Weighted clusters for the spin-1/2 XXZ model on the frustrated bilayer square-octagon lattice, J = (−1, −1, −1, −1, −1), Δ = −4

Spins 1/2 sit on the infinite frustrated bilayer square-octagon lattice. Its 2D cell has eight sites (A1 to A8), and A5(0,−1) is A5 shifted by (0,−1) cells. Each cell's 28 bonds form five symmetry classes:
class 1, J₁ = −1: A1–A2, A1–A8, A2–A5, A3–A4, A3–A7, A4–A6, A5–A8, A6–A7 (in a layer, making squares)
class 2, J₂ = −1: A1–A5(0,−1), A2–A8(−1,0), A3–A6(−1,0), A4–A7(0,1) (in a layer, making dimers)
class 3, J₃ = −1: A1–A7, A2–A3, A4–A5, A6–A8 (rungs, making dimers)
class 4, J₄ = −1: A1–A3, A1–A6, A2–A4, A2–A7, A3–A5, A4–A8, A5–A6, A7–A8 (diagonals between the layers, making squares)
class 5, J₅ = −1: A1–A4(0,−1), A2–A6(−1,0), A3–A8(−1,0), A5–A7(0,1) (diagonals between the layers, making dimers)
H = Σ J (SˣᵢSˣⱼ + SʸᵢSʸⱼ + Δ SᶻᵢSᶻⱼ) counts each bond once, with Δ = −4 and ħ = 1. Bound the ground-state energy per site, e.

Bounds are rounded outwards (lower ones down, upper ones up). Gaps and percentages come from the printed numbers.

Let t₁, t₂, t₃, t₄, t₅ be the means of ⟨SˣSˣ + SʸSʸ⟩ over each class and z₁, z₂, z₃, z₄, z₅ those of ⟨SᶻSᶻ⟩ over each class. Then e = −t₁ − 0.5 t₂ − 0.5 t₃ − t₄ − 0.5 t₅ + 4z₁ + 2z₂ + 2z₃ + 4z₄ + 2z₅. One bond splits by its total Sᶻ, with levels −1.5, −0.5, 1. Term by term, e ≥ −(7/2) × 1.5 = −5.2500.

Any state bounds e from above. These repeat a unit along the given cell vectors, perhaps with commuting or disjoint gates on top, so that interval arithmetic can evaluate them on the infinite lattice.
optimized unit | repeated by | e ≤
16 unentangled spins | (1,1) (1,−1) | −2.5 + 10⁻⁶
16 spins with 56 commuting gates exp(−iθSᶻSᶻ), one a bond, in local axes | (1,1) (1,−1) | −2.5491
one 16-site cluster | (1,1) (1,−1) | −2.5378
one 16-site cluster joined by three 4-site gates | (1,1) (1,−1) | −2.5504

For Anderson's cluster bound, spread one cell's total couplings, −8 for t₁, −4 for t₂, −4 for t₃, −8 for t₄, −4 for t₅, 32 for z₁, 16 for z₂, 16 for z₃, 32 for z₄ and 16 for z₅, over the matching terms in a cluster, to make an operator W. Averaged over its symmetry copies, ⟨W⟩ = 8e in the ground state, so e ≥ λ/8 for its lowest eigenvalue λ. The weights can be tuned, and other terms added with weights that cancel over equivalent places, since neither changes that average. These are six of 50 clusters tried with tuned weights, each the best trade-off of bound and simplicity in its size range, except V, picked as a weaker contrast:
I, a tetrahedron with two of its eight neighbours: A1, A7, A4(0,−1), A5(0,−1), A2(0,−1), A3(0,−1)
II, a class-3 bond with its six neighbours: A1, A7, A4(0,−1), A5(0,−1), A2, A3, A6, A8
III, a class-3 bond with its six neighbours and two further sites: A1, A7, A4(0,−1), A5(0,−1), A2, A3, A6, A8, A4, A5
IV, a tetrahedron with its eight neighbours: A1, A7, A4(0,−1), A5(0,−1), A2, A3, A6, A8, A2(0,−1), A3(0,−1), A6(0,−1), A8(0,−1)
V, a class-4 square with eight of its twelve neighbours: A1, A3, A5, A6, A2, A4, A7, A8, A1(0,1), A3(1,0), A5(0,−1), A6(−1,0)
VI, a class-2 bond with its ten neighbours and two further sites: A1, A5(0,−1), A7, A4(0,−1), A2, A8, A2(0,−1), A8(0,−1), A5, A1(0,−1), A3, A6, A3(0,−1), A6(0,−1)

The table has certified lower bounds on e, with the number of free weights in brackets. The gap is from a row's best bound to the best trial state's energy, relative to that energy's magnitude, 2.5504.
cluster | sites | bonds by class | equal weights | tuned weights | added pair terms | added four-site terms | gap | seconds
I | 6 | 2+2+3+2+2 | −2.6467 | −2.6258 (4) | none free | −2.6258 (6) | 3.0% | 0.1
II | 8 | 4+2+4+4+2 | −2.5793 | −2.5543 (4) | none free | −2.5543 (6) | 0.15% | 0.4
III | 10 | 8+2+5+8+2 | −2.5899 | −2.5538 (10) | −2.5524 (14) | not run | 0.078% | 0.7
IV | 12 | 8+2+6+8+2 | −2.5642 | −2.5523 (2) | none free | not run | 0.074% | 0.6
V | 12 | 8+4+4+8+4 | −2.5804 | −2.5804 (2) | −2.5804 (4) | not run | 1.2% | 0.4
VI | 14 | 12+2+6+12+2 | −2.5751 | −2.5521 (12) | −2.5514 (26) | not run | 0.039% | 5
On VI, tuned weights close 93% of the gap from −2.5751 and added pair terms 2.8%. The 10 sites of III beat the 12 of V by 0.028.

Number the sites of II from 1 to 8. Each row's terms share its weight evenly.
for | terms | equal weight | mean in a ground state of that W | tuned weight
t₁ | 1–5, 1–8, 2–6, 2–7 | −8 | 0.053 | −8
t₂ | 1–4, 2–3 | −4 | 0.053 | −4
t₃ | 1–2 | −1 | 0.016 | 12.8
t₃ | 3–4 | −1 | 0.006 | −5.6
t₃ | 5–6, 7–8 | −2 | 0.006 | −11.2
t₄ | 1–6, 1–7, 2–5, 2–8 | −8 | 0.053 | −8
t₅ | 1–3, 2–4 | −4 | 0.053 | −4
z₁ | 1–5, 1–8, 2–6, 2–7 | 32 | −0.242 | 32
z₂ | 1–4, 2–3 | 16 | −0.242 | 16
z₃ | 1–2 | 4 | 0.234 | −9.8
z₃ | 3–4 | 4 | 0.244 | 8.6
z₃ | 5–6, 7–8 | 8 | 0.244 | 17.2
z₄ | 1–6, 1–7, 2–5, 2–8 | 32 | −0.242 | 32
z₅ | 1–3, 2–4 | 16 | −0.242 | 16
Equal weights let z₃ be 0.234 on 1–2 but 0.244 on the equivalent 3–4. Tuning gives these two terms the weights −9.8 and 8.6, and both means become 0.241 in a mixture of the tuned W's lowest states. For total Sᶻ = 0, 1, 2, 3, 4, W's lowest levels are −20.4403, −20.1876, −20.4343, 2.5000, 28.0000. With these rounded weights, interval Cholesky factorization proves W ≥ −20.4404, so e ≥ −2.5551. The table's −2.5543 comes from a separate certificate, with the weights tuned to seven decimals.

The best lower bound is the table's entry for VI with added pair terms, whose certificate isn't printed. So −2.5514 ≤ e ≤ −2.5504. Diagonalizing 16 sites with periods (1,1) (1,−1) gives an uncertified −2.5510.

Retuning cluster IV, without added terms, at other values of Δ gives these bounds, beside some of its uncertified means:
Δ | e ≥ | z₁ | z₂ | z₃ | z₄ | z₅
−7 | −4.4032 | −0.25 | −0.25 | 0.25 | −0.25 | −0.25
−6 | −3.7832 | −0.25 | −0.25 | 0.25 | −0.25 | −0.25
−5 | −3.1655 | −0.25 | −0.25 | 0.25 | −0.25 | −0.25
−3 | −1.9497 | −0.24 | −0.24 | 0.23 | −0.24 | −0.24
−2 | −1.3927 | −0.19 | −0.19 | 0.18 | −0.19 | −0.19
0 | −0.9706 | −0.03 | −0.03 | −0.03 | −0.03 | −0.03
Used as a trial state at another Δ, the original ground state has energy e + (−z₁ − 0.5 z₂ − 0.5 z₃ − z₄ − 0.5 z₅)(Δ + 4), which can't be below that row's bound. Since e ≤ −2.5504, Δ = −3 gives z₁ + 0.5 z₂ + 0.5 z₃ + z₄ + 0.5 z₅ ≤ (−1.9497 + 2.5504)/(−1) ≤ −0.600 and Δ = −5 gives z₁ + 0.5 z₂ + 0.5 z₃ + z₄ + 0.5 z₅ ≥ (−3.1655 + 2.5504)/1 ≥ −0.616.